4-state Potts model on the Shastry–Sutherland lattice, with J₁, J₂, J₄ and J₅

The infinite Shastry–Sutherland lattice has sites (1,−2), (−2,−1), (2,1), (−1,2), repeated with periods (6,0) and (0,6), with metric R² = x² + y². Each site has one of 4 colours s, and H = Σ J δ(sᵢ, sⱼ), counting each pair once, with couplings labelled by symmetry class.

class | R² | example | pairs per site
1 | 8 | (4,−1) to (2,1) | 1/2
2 | 10 | (2,1) to (−1,2) | 2
4 | 32 | (1,−2) to (5,2) | 1/2
5 | 34 | (1,−2) to (−4,1) | 2

Bound the ground-state energy per site, E₀, for (J₁, J₂, J₄, J₅) = (10, −10, 5, 1), (−3, 2, 1, −1), (5, 2, 1, −5), (4, −3, 1, −1) and (10, −2, 3, −2).

With spatial averages P = ⟨δ(sᵢ, sⱼ)⟩, the energy per site is E = (1/2)J₁P₁ + 2J₂P₂ + (1/2)J₄P₄ + 2J₅P₅. An inequality that holds in every state of a small cluster can be averaged over all the cluster's symmetry images. That makes it a linear constraint on these moments in any configuration, periodic or not. Below, a, b, c, … are the values on a cluster's sites, in order, and brackets give the classes of their pairs. Each step adds a constraint that the last optimum violates, and minimizes E again. The steps were picked from a wider search, with the final certificate known.

For (10, −10, 5, 1), E = 5P₁ − 20P₂ + (5/2)P₄ + 2P₅. Term by term, E ≥ −20 at the moments (P₁, P₂, P₄, P₅) = (0, 1, 0, 0).
On the triangle a (2,1), b (−1,2), c (1,4) [bc in class 1; ab, ac in 2], weights −1, 1, 1 give ⟨Σ N²⟩ = 3 + 2P₁ − 4P₂ ≥ 1, or L₁ = 1 + P₁ − 2P₂ ≥ 0. Here N is the total weight of the sites of one colour, and 4 integers with a given sum have the least Σ N² when as equal as possible. It was −1 at the last optimum; now linear programming gives E ≥ −15 at (1, 1, 0, 0).
On the triangle a (1,−2), b (2,1), c (5,2) [ab, bc in 2; ac in 4], weights 1, −1, 1 give ⟨Σ N²⟩ = 3 − 4P₂ + 2P₄ ≥ 1, or L₂ = 1 − 2P₂ + P₄ ≥ 0. It was −1; now E ≥ −25/2 at (1, 1, 1, 0).
On (4,−1), (2,1), (−1,2) [ab in 1; bc in 2; ac in 5], weights 1, −1, 1 give ⟨Σ N²⟩ = 3 − 2P₁ − 2P₂ + 2P₅ ≥ 1, or L₃ = 1 − P₁ − P₂ + P₅ ≥ 0. It was −1; now E ≥ −65/6 at (1/3, 2/3, 1/3, 0).
On a (4,−1), b (2,1), c (−1,2), d (1,4) [ab, cd in 1; bc, bd in 2; ac, ad in 5], weights 1, −1, 1, 1 give ⟨Σ N²⟩ = 4 − 4P₂ + 4P₅ ≥ 1+1, or L₄ = 1 − 2P₂ + 2P₅ ≥ 0. It was −1/3; now E ≥ −43/4 at (1/2, 3/4, 1/2, 1/4).
The certificate is E + 43/4 = (13/2)L₁ + (5/2)L₂ + (3/2)L₃ + (1/4)L₄, in which no term is negative. From above, a search of periodic cells suggests colour 1 where y ≡ 1, 2, 4, 5 mod 12; otherwise colour 2 (8-site cell). Per cell 2 of 4, 12 of 16, 2 of 4 and 4 of 16 pairs are alike, which matches the optimum, so E₀ = −43/4.
Relative to the ordering energy (a uniformly random configuration’s energy minus this one’s), −21/8 + 43/4 = 65/8, the gap went 114%, 52%, 22%, 1.0%, 0, and dropping one constraint reopens it to 71% (L₁), 28% (L₂), 9.2% (L₃) or 1.0% (L₄). For general couplings the multipliers are (−2J₂ − J₄ − 2J₅)/2 on L₁, J₄/2 on L₂, (−J₁ − 2J₂ − J₄ − 2J₅)/2 on L₃ and (J₁ + 2J₂ + J₄ + 6J₅)/4 on L₄. Varying J₅ alone, the proof holds for 5/6 ≤ J₅ ≤ 5/2. Below 5/6 the structure is beaten by colour 1 everywhere, with moments (1, 1, 1, 1). Above 5/2 it is beaten by colour 1 where y ≡ 4, 5 mod 12; colour 2 for 1, 2; colour 3 for 7, 8; otherwise colour 4 (8-site cell), with moments (0, 1/2, 0, 0).

For (−3, 2, 1, −1), E = −(3/2)P₁ + 4P₂ + (1/2)P₄ − 2P₅. With L₁ to L₄, E ≥ −7/2 at (1, 0, 0, 1).
On the sites of L₃, weights −1, 1, 1 give ⟨Σ N²⟩ = 3 − 2P₁ + 2P₂ − 2P₅ ≥ 1, or L₅ = 1 − P₁ + P₂ − P₅ ≥ 0. It was −1; now E ≥ −2 at (0, 0, 0, 1).
On (4,−1), (−1,2), (1,4) [bc in 1; ab, ac in 5], weights −1, 1, 1 give ⟨Σ N²⟩ = 3 + 2P₁ − 4P₅ ≥ 1, or L₆ = 1 + P₁ − 2P₅ ≥ 0. It was −1; now E ≥ −11/6 at (1/3, 0, 0, 2/3).
On the sites of L₄, weights −1, 1, 1, 1 give ⟨Σ N²⟩ = 4 + 4P₂ − 4P₅ ≥ 1+1, or L₇ = 1 + 2P₂ − 2P₅ ≥ 0. It was −1/3; now E ≥ −7/4 at (1/2, 0, 0, 1/2).
The certificate is E + 7/4 = (3/2)L₅ + (1/4)L₇ + 2P₂ + (1/2)P₄. Take colour 1 where 2x + y ≡ 0, 11, 13 mod 24; colour 2 for 6, 17, 19; colour 3 for 1, 12, 23; otherwise colour 4 (16-site cell). Per cell 4 of 8, 0 of 32, 0 of 8 and 16 of 32 pairs are alike, which matches the optimum, so E₀ = −7/4.
Relative to the ordering energy, 1/4 + 7/4 = 2, the gap went 88%, 13%, 4.2%, 0, and dropping one constraint reopens it to 38% (L₅) or 4.2% (L₇). The simpler choice of colour 1 where y ≡ 2, 4 mod 12; colour 2 for 8, 10; colour 3 for 5, 7; otherwise colour 4 (8-site cell) has moments (1, 0, 0, 0), so the certificate's nonzero term is L₇ = 1, and it lies (1/4)·1 = 1/4 above the lower bound.

For (5, 2, 1, −5), E = (5/2)P₁ + 4P₂ + (1/2)P₄ − 10P₅. With L₁ to L₇, E ≥ −21/4 at (1/2, 1/4, 0, 3/4).
The certificate is E + 21/4 = (1/2)L₅ + 3L₆ + (7/4)L₇ + (1/2)P₄. Take colour 1 where 3x + y ≡ 1, 5 mod 9; colour 2 for 4, 8; otherwise colour 3 (12-site cell). Per cell 3 of 6, 6 of 24, 0 of 6 and 18 of 24 pairs are alike, which matches the optimum, so E₀ = −21/4.
Relative to the ordering energy, −3/4 + 21/4 = 9/2, dropping one constraint reopens the gap to 5.6% (L₅), 61% (L₆) or 13% (L₇). As P₅ = 3/4 − (1/2)L₅ − (1/2)L₆ + (1/4)L₇, any configuration within ε of E₀ has 3/4 − ε ≤ P₅ ≤ 3/4 + (1/7)ε.

For (4, −3, 1, −1), E = 2P₁ − 6P₂ + (1/2)P₄ − 2P₅. With L₁ to L₇, E ≥ −11/2 at (1, 1, 1, 1).
The certificate is E + 11/2 = 2L₁ + (1/2)L₂ + (1 − P₂) + 2(1 − P₅). Take colour 1 everywhere. Per cell 2 of 2, 8 of 8, 2 of 2 and 8 of 8 pairs are alike, which matches the optimum, so E₀ = −11/2.
Relative to the ordering energy, −11/8 + 11/2 = 33/8, dropping one constraint reopens the gap to 24% (L₁) or 12% (L₂). As P₄ = 1 + L₂ − 2(1 − P₂), and P₄ ≤ 1 always, any configuration within ε of E₀ has 1 − 2ε ≤ P₄ ≤ 1.

For (10, −2, 3, −2), E = 5P₁ − 4P₂ + (3/2)P₄ − 4P₅. With L₁ to L₇, E ≥ −4 at (0, 1/2, 0, 1/2).
The certificate is E + 4 = 2L₁ + 2L₆ + P₁ + (3/2)P₄. Take colour 1 where x ≡ 1 mod 3; otherwise colour 2 (4-site cell). Per cell 0 of 2, 4 of 8, 0 of 2 and 4 of 8 pairs are alike, which matches the optimum, so E₀ = −4.
Relative to the ordering energy, −3/8 + 4 = 29/8, dropping one constraint reopens the gap to 14% (L₁) or 55% (L₆). For general couplings the multipliers are −J₂ on L₁, −J₅ on L₆, (J₁ + 2J₂ + 2J₅)/2 on P₁ and J₄/2 on P₄. Varying J₄ alone, the proof holds for J₄ ≥ 0.

The searches whose results were kept took 0.2 s.